A stack of four layers of electrons

Fermions with the Coulomb interaction fill parallel planes, each with density 1/(πr_s²) and a neutralizing background in that plane, with no tunnelling. In Hartree units, we bound the ground-state energy per particle, ε, for d = 0.4, 1.5 and 2.

Layer | Height z | Charge | r_s | Flavours | Mass
1 | 0 | −1 | 0.6 | 2 | 1
2 | d | −1 | 0.8 | 1 | 2
3 | 3d | −1 | 0.6 | 2 | 5
4 | 5d | −1 | 0.6 | 2 | 2

Bounds on ε are rounded outwards (lower ones down, upper ones up). Gaps and the trial's gain come from the printed numbers.

A layer with ν flavours has kinetic energy at least t = 1/(ν m r_s²), and its Fermi sea has the exchange energy −8/(3π√ν r_s). From above, each layer is independently a sea, a polarized sea or a crystal (a polarized determinant of Gaussians on a triangular lattice). Let x be its share of the particles.

Layer | Share x | t | Exchange | Best state | Kinetic | Potential
1 | 16/57 | 1.389 | −1.00 | sea | 1.389 | −1.000
2 | 9/57 | 0.781 | −1.06 | sea | 0.781 | −1.061
3 | 16/57 | 0.278 | −1.00 | polarized | 0.556 | −1.415
4 | 16/57 | 0.694 | −1.00 | sea | 0.694 | −1.000
So Σxt = 0.786 and ε ≤ −0.26.

From below (Onsager, Lieb–Narnhofer), smear each charge of layer i, and its background, over a ball of radius Rᵢ, and let zᵢⱼ be the layers' distances. By Newton's theorem that can only lower repulsion. The smeared energy is positive, once the self-energies 3x/(5R) are added. A sheet's potential is −2πn|z|, so unsmearing the backgrounds costs xᵢ⟨|zᵢⱼ + h − h′| − zᵢⱼ⟩/r_s,j² for each ordered pair of layers, h and h′ being heights in their balls. Within a layer that's 18xR/(35r_s²). For hollow shells 3/5 and 18/35 become 1/2 and 2/3.

d = 0.4 | 1 | 2 | 3 | 4
R | 0.57 | 0.59 | 0.61 | 0.62
R/r_s | 0.95 | 0.74 | 1.0 | 1.0
self-energy | 0.295 | 0.161 | 0.276 | 0.272
own background | 0.229 | 0.075 | 0.245 | 0.249
The overlap 1–2 (0.57 + 0.59 > 0.4) costs 0.045, 3–4 (0.61 + 0.62 > 0.8) costs 0.005 and 2–3 (0.59 + 0.61 > 0.8) costs 0.002. So ε ≥ 0.786 − 1.004 − 0.798 − 0.052, which certifies −1.07.

d = 1.5 | 1 | 2 | 3 | 4
R | 0.65 | 0.86 | 0.65 | 0.65
R/r_s | 1.1 | 1.1 | 1.1 | 1.1
self-energy | 0.259 | 0.110 | 0.259 | 0.259
own background | 0.261 | 0.109 | 0.261 | 0.261
The overlap 1–2 costs less than 0.001. So ε ≥ 0.786 − 0.887 − 0.892 − 0.001, which certifies −1.00.

d = 2 | 1 | 2 | 3 | 4
R | 0.65 | 0.86 | 0.65 | 0.65
R/r_s | 1.1 | 1.1 | 1.1 | 1.1
self-energy | 0.259 | 0.110 | 0.259 | 0.259
own background | 0.261 | 0.109 | 0.261 | 0.261
No two layers' balls overlap. So ε ≥ 0.786 − 0.887 − 0.892, which certifies −1.00.

ε ≥ | d = 0.4 | d = 1.5 | d = 2
equal shells | −1.15 (R = 0.48) | −1.08 (R = 0.54) | −1.08 (R = 0.54)
unequal shells | −1.15 | −1.07 | −1.07
unequal balls | −1.07 | −1.00 | −1.00
best gap/1.05, the trial's gain over Σxt | 77% | 70% | 70%